A spin glass with local fields on the kagome lattice, repeating every 12 sites

The infinite kagome lattice consists of the integer points (x, y) with x and y not both even, with metric R² = x² + xy + y². Spins σ = ±1 have H = −Σ J σσ′ − Σ η σ, with bonds on the pairs at R² = 1. The couplings have periods (4,0) and (0,4). A cell's sites are a (1,0), b (3,0), c (0,1), d (1,1), e (2,1), f (3,1), g (1,2), h (3,2), i (0,3), j (1,3), k (2,3), l (3,3). Two letters name a bond, which may cross into the next cell. Unless listed, J = 1 and η = 0.

Sample 1: J = −1 on ad, be; η = −1 on k; η = 1 on d, i; η = −2 on a, e, j; η = 2 on b, c, f.
Sample 2: J = −1 on il, jk; η = −1 on j; η = 1 on i, k; η = −2 on h; η = 2 on g.
Sample 3: J = −1 on cf, dg; η = 1 on e, g; η = −2 on h; η = 2 on i, k.
Sample 4: J = −1 on dg, ef, gj; η = −1 on g; η = 1 on e, l; η = −2 on d; η = 2 on a, f.

Bound each sample's ground-state energy per cell, E₀, over all configurations of the infinite lattice.

Per cell, E = −S + 2W, where S is the sum of the strengths |J| and |η|, and W is that sum over the broken (positive) terms. A loop with a negative product of J, or a path [a…b] with a negative product of J and its two end fields, must break one of these terms. If such loops and paths are weighted so that those through each term add to at most its strength, their total weight is at most W. Those tried here repeat no letter, paths have at most 6 terms, and loops must close in the infinite lattice.

Sample 1 has S = 39. Its shortest candidates have 3 terms ([ac], [de], [ef], [ij], acd, bef), and the best weights give W ≥ 4. Breaking ac, de, ef, ij in every cell would pay for these, but gives [blk] no break. Allowing up to 4, 5 terms (28, 94 candidates) gives 7, 8.
The certificate puts weight 1 on bef, [ac], [bij], [blk], [cde], [dgj], [egi], [akhf]. So E₀ ≥ −39 + 2·8 = −23.
Setting σ = −1 only on a, e, g, j, k breaks ac, de, dg, ef, gi, hk, ij, kl, so W = 8 and E₀ = −23. The shortest loops and paths proved 50% of W. A ground state can break terms with spare strength only at zero density, and here these are ad, aj, cf, ch, hl, il, jk, f.

Sample 2 has S = 31. Its shortest candidates have 3 terms ([gj], [hk], [ij], ajk, bil), and the best weights give W ≥ 4. Breaking aj, bi, hk, j in every cell (a single letter is a field) would pay for these, but gives [gjk] no break. Allowing up to 4, 5 terms (13, 26 candidates) gives 4, 5.
The certificate puts weight 1 on ajk, bil, [gj], [hk], [gdch]. So E₀ ≥ −31 + 2·5 = −21.
Setting σ = +1 on the whole cell breaks il, jk, h, j, so W = 5 and E₀ = −21. The shortest loops and paths proved 80% of W. Strength is spare on ac, ad, be, bf, cf, de, ef, eg, fh, gi, hl, ij, kl, i.

Sample 3 has S = 32. Its shortest candidates have 3 terms ([hk], cfh, deg), and the best weights give W ≥ 3. Breaking cf, de, hk in every cell would pay for these, but gives [efh] no break. Allowing up to 4 terms (7 candidates) gives 4.
The certificate puts weight 1 on cfh, deg, [hk], [hli]. So E₀ ≥ −32 + 2·4 = −24.
Setting σ = +1 on the whole cell breaks cf, dg, h, so W = 4 and E₀ = −24. The shortest loops and paths proved 75% of W. Strength is spare on ac, ad, aj, ak, be, bf, bi, bl, cd, ef, gi, gj, ij, jk, kl, e, g, i, k.

Sample 4 has S = 33. Its shortest candidates have 3 terms ([ad], [de], [dg], [ef], [eg], bef, deg, gij), and the best weights give W ≥ 5.
The certificate puts weight 1 on bef, gij, [ad]; 1/2 on deg, [dg], [de], [eg]. So E₀ ≥ −33 + 2·5 = −23.
Setting σ = −1 only on g breaks ef, eg, gi, d, so W = 5 and E₀ = −23. Strength is spare on ac, aj, ak, bi, bl, cd, cf, ch, fh, hk, hl, il, jk, kl, a, f, l.

All this took 0.08 s.